Two strictly correlated electrons in a dot of 7 squares

In the continuous plane, the density ρ is constant on unit squares, listed with their lowest corners: A (0,0) 0.1, B (1,0) 0.3, C (3,0) 0.45, D (1,1) 0.15, E (2,1) 0.15, F (1,2) 0.55, G (2,2) 0.3. Pairs at distance d repel with w = 1/d. V is the least mean repulsion of any plan, a joint distribution of the 2 positions with density ρ.

Bounds on V are rounded outwards (lower ones down, upper ones up). Gaps come from the printed numbers.

With ∫rρ = (4.25, 3) and ∫r²ρ ≈ 17.13, the mean d² of a pair is at most about 2(17.13 − 27.06/2) = 7.20, which would need a fixed centre of mass. As w is falling and convex in d², V ≥ 0.372.

A plan on cell centres becomes a continuous one, with the same distances, when all particles slide together across their cells. This one gives V ≤ 0.455:
probability | cells | d² | repulsion, rounded
0.1 | AE | 5 | 0.447
0.1 | BF | 4 | 0.500
0.2 | BG | 5 | 0.447
0.05 | CD | 5 | 0.447
0.4 | CF | 8 | 0.354
0.1 | DG | 2 | 0.707
0.05 | EF | 2 | 0.707

For a lower bound, take any plan and round each coordinate up or down at random, independently and without bias, to a mesh of spacing h. That adds a variance of h²/6 on average, so if w″ ≤ κ the repulsion rises by at most κh²/6 for each pair and axis, or κh²/3 in all. Lowering 1/d to (3c² − d²)/(2c³) for d < c makes κ = 2/c³. Whatever the plan, each cell's weight goes equally to its corners, giving node occupations m. So for any potential u on the nodes, the rounded plan costs at least the mesh bound, Σmu + min(repulsion − Σu), minimized over all their configurations. For h = 1 and c = 2.5, with an optimal u rounded:
y = 0, x = 0, 1, 2, 3, 4: m = 0.025, 0.1, 0.075, 0.1125, 0.1125; u = 0, 0.076, 0.093, 0.076, 0
y = 1, x = 0, 1, 2, 3, 4: m = 0.025, 0.1375, 0.15, 0.15, 0.1125; u = 0.039, 0.163, 0.214, 0.163, 0.039
y = 2, x = 1, 2, 3: m = 0.175, 0.2875, 0.1125; u = 0.17, 0.246, 0.17
y = 3, x = 1, 2, 3: m = 0.1375, 0.2125, 0.075; u = 0.084, 0.133, 0.084
Rounded down, Σmu is 0.2731 and the minimum is 0.1065, with particles at (1, 1) and (3, 3).

Finer meshes, with upper bounds from sliding plans across cells of side h (the best of which stands for V in gap/V), give
h | nodes | c | mesh bound | κh²/3, rounded up | V ≥ | V ≤ | gap/V | time
1 | 16 | 2.5 | 0.379 | 0.043 | 0.336 | 0.455 | 29% | 0.01 s
1/2 | 45 | 2.3 | 0.398 | 0.014 | 0.384 | 0.418 | 8.3% | 0.01 s
1/3 | 88 | 2.2 | 0.4029 | 0.0070 | 0.3959 | 0.4134 | 4.3% | 0.02 s
1/4 | 145 | 2.1 | 0.4057 | 0.0045 | 0.4012 | 0.4116 | 2.5% | 0.04 s
1/6 | 301 | 2.1 | 0.4065 | 0.0020 | 0.4045 | 0.4102 | 1.4% | 0.1 s
1/8 | 513 | 2 | 0.40789 | 0.00131 | 0.40658 | 0.40959 | 0.73% | 0.3 s

Averages over the finest plan (uncertified):
one electron in | its partner's position | distance
A, around (0.5, 0.5) | (2.5, 1.9) | 2.5
B, around (1.5, 0.5) | (2.2, 2.6) | 2.3
C, around (3.5, 0.5) | (1.5, 2.2) | 2.7
D, around (1.5, 1.5) | (3.4, 1.5) | 2.4
E, around (2.5, 1.5) | (1.0, 1.8) | 2.2
F, around (1.5, 2.5) | (2.9, 0.6) | 2.5
G, around (2.5, 2.5) | (1.3, 0.6) | 2.3